Effective mass along ∇x from the ground state's density, in a hexagonal lattice with plane group p3

In the infinite continuum, H = −∇² + (∇²√ρ)/√ρ has ground state √ρ, where

ρ = 1 + 0.25 C₁ + 0.08 C₂
C₁ = cos x + cos y + cos(x − y)
C₂ = sin(3x − y) − sin(2x − 3y) − sin(x + 2y)

The coordinates are the phases of the reciprocal basis vectors, in which ∇² = ∂x² + ∂x∂y + ∂y². For small k along ∇x the lowest band is φ|k|². Bound φ = m/m*, which is also a mean-field condensate's superfluid fraction at this density.

Bounds and percentage ranges are rounded outwards (lower limits down, upper ones up). Percentages come from the printed numbers.

For periodic u, the state √ρ exp(iκ(x + u)) has energy κ²J, where J = ⟨ρ|∇(x + u)|²⟩ is a mean over the cell. The best u is exact to order κ², so φ = min J. Subdividing the cell proves 0.41 ≤ ρ ≤ 1.76, so φ ≥ 0.41. By Cauchy–Schwarz, any conserved current also gives a lower bound. A uniform one gives φ ≥ 1/⟨1/ρ⟩ ≥ 0.90. At fixed x, ρ averages to 1 + 0.25 cos x, so the best u(x) gives the harmonic mean of that, φ ≤ 0.969.

Any u has a residual r = ∇·ρ∇(x + u), and correcting it would lower J by exactly ⟨r (−∇·ρ∇)⁻¹ r⟩. Replacing ρ there by its extremes puts the minimum between J − R/0.41 and J − R/1.76, where R = ⟨r (−∇²)⁻¹ r⟩. These 35 waves are needed, with −∇²f = tf:

wave | t | mean square
f₁ = sin x | 1 | 1/2
f₂ = sin(x − y) | 1 | 1/2
f₃ = sin y | 1 | 1/2
f₄ = cos(3x − y) | 7 | 1/2
f₅ = cos(2x − 3y) | 7 | 1/2
f₆ = cos(x + 2y) | 7 | 1/2
f₇ = cos(2x − y) | 3 | 1/2
f₈ = sin(2x − y) | 3 | 1/2
f₉ = cos(x + y) | 3 | 1/2
f₁₀ = sin(x + y) | 3 | 1/2
f₁₁ = cos(x − 2y) | 3 | 1/2
f₁₂ = sin(x − 2y) | 3 | 1/2
f₁₃ = cos 2x | 4 | 1/2
f₁₄ = sin 2x | 4 | 1/2
f₁₅ = cos(2x − 2y) | 4 | 1/2
f₁₆ = sin(2x − 2y) | 4 | 1/2
f₁₇ = cos 2y | 4 | 1/2
f₁₈ = sin 2y | 4 | 1/2
f₁₉ = cos(3x − 2y) | 7 | 1/2
f₂₀ = cos(2x + y) | 7 | 1/2
f₂₁ = sin(2x − 3y) | 7 | 1/2
f₂₂ = sin(x + 2y) | 7 | 1/2
f₂₃ = cos(x − 3y) | 7 | 1/2
f₂₄ = cos 3x | 9 | 1/2
f₂₅ = cos(3x − 3y) | 9 | 1/2
f₂₆ = cos 3y | 9 | 1/2
f₂₇ = cos(4x − 2y) | 12 | 1/2
f₂₈ = cos(2x + 2y) | 12 | 1/2
f₂₉ = cos(2x − 4y) | 12 | 1/2
f₃₀ = cos(4x − y) | 13 | 1/2
f₃₁ = cos(3x − 4y) | 13 | 1/2
f₃₂ = cos(x + 3y) | 13 | 1/2
f₃₃ = sin(5x − 4y) | 21 | 1/2
f₃₄ = sin(4x + y) | 21 | 1/2
f₃₅ = sin(6x − 2y) | 28 | 1/2

∇x·∇C₁ = −f₁ − 0.5 f₂ − 0.5 f₃ and ∇x·∇C₂ = 2.5 f₄ − 0.5 f₅ − 2 f₆. So u = 0 has r = −0.25 f₁ − 0.125 f₂ − 0.125 f₃ + 0.2 f₄ − 0.04 f₅ − 0.16 f₆ and R = 0.25²×(1/2)/1 + 0.125²×(1/2)/1 + 0.125²×(1/2)/1 + 0.2²×(1/2)/7 + 0.04²×(1/2)/7 + 0.16²×(1/2)/7 ≈ 0.051675, giving 0.873 ≤ φ ≤ 0.971, which gains nothing from below. Next vary u in f₁, f₂, f₃ and f₄.

−∇·(C₁∇f₁) = (1/4) f₂ + (1/4) f₃ + (3/4) f₈ + (3/4) f₁₀ + f₁₄
−∇·(C₂∇f₁) = −(3/4) f₇ + (1/2) f₁₇ − (1/4) f₂₃ + (3/4) f₂₅ + (3/2) f₂₈ − (7/4) f₃₀
−∇·(C₁∇f₂) = (1/4) f₁ − (1/4) f₃ + (3/4) f₈ + (3/4) f₁₂ + f₁₆
−∇·(C₂∇f₂) = (3/4) f₁₁ − (1/2) f₁₃ + (1/4) f₂₀ − (3/4) f₂₆ − (3/2) f₂₇ + (7/4) f₃₁
−∇·(C₁∇f₃) = (1/4) f₁ − (1/4) f₂ + (3/4) f₁₀ − (3/4) f₁₂ + f₁₈
−∇·(C₂∇f₃) = (3/4) f₉ − (1/2) f₁₅ + (1/4) f₁₉ − (3/4) f₂₄ − (3/2) f₂₉ + (7/4) f₃₂
−∇·(C₁∇f₄) = (9/4) f₇ + (5/2) f₁₃ + (13/4) f₁₉ + (15/4) f₂₄ + (9/2) f₂₇ + (19/4) f₃₀
−∇·(C₂∇f₄) = (7/4) f₂₁ + (7/4) f₂₂ − (21/4) f₃₃ − (21/4) f₃₄ + 7 f₃₅

With coefficients c₁, c₂, c₃ and c₄, J = 1 + 0.25 c₁ + 0.125 c₂ + 0.125 c₃ − 0.2 c₄ + 0.5 c₁² + 0.0625 c₁c₂ + 0.0625 c₁c₃ + 0.5 c₂² − 0.0625 c₂c₃ + 0.5 c₃² + 3.5 c₄². Near its minimum, u = −0.24 f₁ − 0.12 f₂ − 0.12 f₃ + 0.03 f₄ has J ≈ 0.95305 and
r = 0.005 f₁ + 0.0025 f₂ + 0.0025 f₃ − 0.01 f₄ − 0.04 f₅ − 0.16 f₆ − 0.031275 f₇ + 0.0675 f₈ + 0.0072 f₉ + 0.0675 f₁₀ + 0.0072 f₁₁ − 0.02355 f₁₃ + 0.06 f₁₄ − 0.0048 f₁₅ + 0.03 f₁₆ + 0.0096 f₁₇ + 0.03 f₁₈ − 0.021975 f₁₉ + 0.0024 f₂₀ − 0.0042 f₂₁ − 0.0042 f₂₂ − 0.0048 f₂₃ − 0.035325 f₂₄ + 0.0144 f₂₅ − 0.0072 f₂₆ − 0.04815 f₂₇ + 0.0288 f₂₈ − 0.0144 f₂₉ − 0.069225 f₃₀ + 0.0168 f₃₁ + 0.0168 f₃₂ + 0.0126 f₃₃ + 0.0126 f₃₄ − 0.0168 f₃₅.
Then R ≈ 0.00491 (its largest parts being 37% from f₆, 15% from f₈ and 15% from f₁₀), so 0.9410 ≤ φ ≤ 0.9503. The best u has the symmetry of ∇x·∇ρ, and all such waves up to a cutoff give:

symmetrized waves in u | J ≤ | φ ≥ | φ ≤ | width/(1 − φ) | time
30 with t ≤ 7 | 0.9487 | 0.9470 | 0.9483 | 2.5% | 2 ms
72 with t ≤ 19 | 0.948045 | 0.947938 | 0.948021 | 0.16% | 1 ms
162 with t ≤ 43 | 0.9479905 | 0.9479887 | 0.9479901 | 0.0027% | 4 ms

So 1.0548633 ≤ m*/m ≤ 1.0548649. Second order in ρ − 1 gives 1 − 0.051675, which is provably too high, by 0.64% to 0.65% of 1 − φ.

Changing the modulation gives:

ρ | second order | certified φ
1 + 0.125 C₁ + 0.04 C₂ | 0.9871 | [0.9872, 0.9873]
1 − 0.125 C₁ − 0.04 C₂ | 0.9871 | [0.9864, 0.9865]
1 + 0.08 C₂ | 0.9952 | [0.9951, 0.9952]
1 + 0.25 C₁ | 0.9531 | [0.9539, 0.9540]